Delsarte–Yudin bounds for 36 axes on ℝP² with the Gaussian core exp(−25r²)

N = 36 undirected axes in ℝ³ act as classical particles. Two at an angle θ have the distance r = sin θ. The energy E sums exp(−25r²) over all 630 pairs, and E₀ is its minimum.

Bounds are rounded outwards (lower ones down, upper ones up). Gaps come from the printed bounds.

With t = cos²θ, a pair has f(t) = exp(25t − 25). The zonal polynomials of ℝP² are P₁ = (3t − 1)/2, P₂ = (35t² − 30t + 3)/8, P₃ = (231t³ − 315t² + 105t − 5)/16, P₄ = (6435t⁴ − 12012t³ + 6930t² − 1260t + 35)/128, P₅ = (46189t⁵ − 109395t⁴ + 90090t³ − 30030t² + 3465t − 63)/256, P₆ = (676039t⁶ − 1939938t⁵ + 2078505t⁴ − 1021020t³ + 225225t² − 18018t + 231)/1024, … By the addition theorem, each structure factor S_k = 1 + (1/18) Σ_pairs P_k(t) is a sum of squares. For h = Σ c_k P_k,
E = 648 c₀ − 18 h(1) + Σ_pairs (f − h) + 18 Σ_(k≥1) c_k S_k,
so E₀ ≥ 648 c₀ − 18 h(1) if h ≤ f and c₁, c₂, … ≥ 0.

Where should h touch f? The uniform moments are ⟨t^j⟩ = 1/3, 1/5, 1/7, 1/9, 1/11, 1/13, 1/15, … If S₁ to S_m vanished, a particle's 35 partners would have Σ t^j = 36⟨t^j⟩ − 1 = 11, 31/5, 29/7, 3, 25/11, 23/13, 7/5, … up to j = m. Rule m, the Gauss or Radau quadrature for these sums, puts w partners at each root t of a polynomial. As f's derivatives are nonnegative, its Hermite interpolant there is an h ≤ f. Each has c_k ≥ 0, and proves E₀ ≥ 18 Σ w f. The last column is the rule's own 1 + Σ w P_(m+1)(t), which no real configuration can make negative. All entries are calculated from the unrounded t and w.
m | polynomial | t (w) | f(t) | lower bound | S_(m+1)
1 | 35t − 11 | 11/35 (35) | 3.589×10⁻⁸ | 2×10⁻⁵ | −12
2 | t(55t − 31) | 0 (15.48), 0.564 (19.52) | 1.389×10⁻¹¹, 1.829×10⁻⁵ | 0.006 | −9.4
3 | 175t² − 140t + 13 | 0.107 (22.62), 0.693 (12.38) | 2.027×10⁻¹⁰, 0.0004616 | 0.102 | −7.4
4 | t(273t² − 280t + 55) | 0 (9.77), 0.265 (16.52), 0.761 (8.71) | 1.389×10⁻¹¹, 1.041×10⁻⁸, 0.002532 | 0.396 | −5.5
5 | 1617t³ − 1995t² + 595t − 25 | 0.050 (15.81), 0.388 (12.41), 0.796 (6.78) | 4.858×10⁻¹¹, 2.260×10⁻⁷, 0.006065 | 0.740 | −3.3
6 | t(715t³ − 1001t² + 385t − 35) | 0 (6.69), 0.132 (12.47), 0.459 (9.88), 0.810 (5.96) | 1.389×10⁻¹¹, 3.752×10⁻¹⁰, 1.323×10⁻⁶, 0.008558 | 0.918 | 0
The rule for m = 7 is the same. Rule 6 has S₈ = 8.6, S₉ = −2.5, S₁₀ = −0.025, S₁₁ = 0.41, S₁₂ = 0.65.

For an explicit h of degree 5, round the nodes to 0.05, 0.05, 0.4, 0.4, 0.8, 0.8 (doubled where h is tangent). Calculated unrounded and shown to 6 decimals (or to one digit where that would give 0), f's divided differences are
order 0: 5×10⁻¹¹, 5×10⁻¹¹, 3×10⁻⁷, 3×10⁻⁷, 0.006738, 0.006738
order 1: 1×10⁻⁹, 0.000001, 0.000008, 0.016844, 0.168449
order 2: 0.000002, 0.000019, 0.042091, 0.379011
order 3: 0.000048, 0.056096, 0.842301
order 4: 0.07473, 1.048273
order 5: 1.298058
h = 5×10⁻¹¹ + (1×10⁻⁹)(t − 0.05) + 0.000002(t − 0.05)² + 0.000048(t − 0.05)²(t − 0.4) + 0.07473(t − 0.05)²(t − 0.4)² + 1.298058(t − 0.05)²(t − 0.4)²(t − 0.8)
= −0.000386 + 0.017868t − 0.257088t² + 1.182172t³ − 2.131968t⁴ + 1.298058t⁵
= 0.004154 + 0.020409 P₁ + 0.029792 P₂ + 0.028361 P₃ + 0.018745 P₄ + 0.007194 P₅.
Here f − h = (t − 0.05)²(t − 0.4)²(t − 0.8)² f⁽⁶⁾(ξ)/720 ≥ 0, h(1) = 0.10866 and E₀ ≥ 0.73.

Rule 6 violates S₉ ≥ 0. Linear programs go further, with h ≤ f proved in interval arithmetic.
degree | k > 6 held at S_k ≈ 0 | nearest shells t (w) with w ≥ 0.01, uncertified | lower bound | next S_k ≤ −0.002 (k ≤ 22) | seconds
9 | 9 | 0.147 (11.45), 0.465 (9.6), 0.81 (5.91) | 0.927 | S₁₀ = −2.6 | 0.07
10 | 9, 10 | 0.216 (5.7), 0.476 (8.9), 0.811 (5.84) | 0.940 | S₁₁ = −2.3 | 0.06
11 | 9, 10, 11 | 0.334 (4.01), 0.497 (7.2), 0.812 (5.76) | 0.9519 | S₁₂ = −1.5 | 0.08
12 | 9, 10, 11, 12 | 0.394 (5.37), 0.52 (5.07), 0.813 (5.71) | 0.9582 | S₁₅ = −0.87 | 0.07
22 | 9, 10, 11, 12, 15, 18, 19, 20 | 0.399 (5.48), 0.522 (4.87), 0.813 (5.71) | 0.9585 | – | 0.1

The best of 1000 numerical descents has, numerically, the point group C2h, 20 kinds of site and the Delaunay coordinations 5 (×7), 6 (×28), 7 (×1), with t from 6×10⁻⁶ to 0.843. Its verified energy gives 0.9585 ≤ E₀ ≤ 1.0487. Relative to the upper bound, the gap is 100% at degree 1, 99% at 2, 90% at 3, 62% at 4, 29% at 5, 12% at 6, 12% at 9, 10% at 10, 9.2% at 11, 8.6% at 12 and 8.6% at 22.

Of the remaining gap of 0.0902, Σ (f − h) supplies 54.7% (all shares are uncertified, and from unrounded values). Here the trial's pairs are assigned to the relaxed optimum's nearest shell in t:
r | partners, relaxed | partners, trial | share of gap
0.432 | 5.71 | 5.72 | 50.9%
0.691 | 4.87 | 5.06 | 3.6%
0.775 | 5.48 | 5.11 | 0.2%
0.897 | 0.81 | 2.78 | under 0.1%
0.922 | 7.98 | 6 | under 0.1%
0.969 | 4.13 | 3.78 | under 0.1%
0.992 | 1.29 | 1.89 | under 0.1%
1.000 | 4.74 | 4.67 | under 0.1%
The S_k supply 45.3%, with 13.3% from those that the next table leaves out. Forbidding P_k at degree 22 adds the last column to the relative gap. A 0 means zero within the solvers' tolerance.
k | c_k | relaxed S_k | trial S_k | share of gap | loss
1 | 0.0270 | 0 | 0.0037 | 2.0% | 91%
2 | 0.0386 | 0 | 0.0023 | 1.7% | 91%
4 | 0.0278 | 0 | 0.016 | 8.9% | 72%
5 | 0.0145 | 0 | 0.010 | 3.0% | 46%
6 | 0.00435 | 0 | 0.072 | 6.3% | 19%
7 | 0 | 1.0 | 1.3 | 0% | 0
8 | 0 | 5.7 | 4.7 | 0% | 0
9 | 0.00121 | 0 | 0.42 | 10.1% | 2.0%

No slack term can exceed the gap, so a ground state has every r ≥ 0.27 (by interval bounds on the last f − h; the trial's least is 0.397) and S₁ ≤ 0.0902/(18c₁) ≤ 0.19.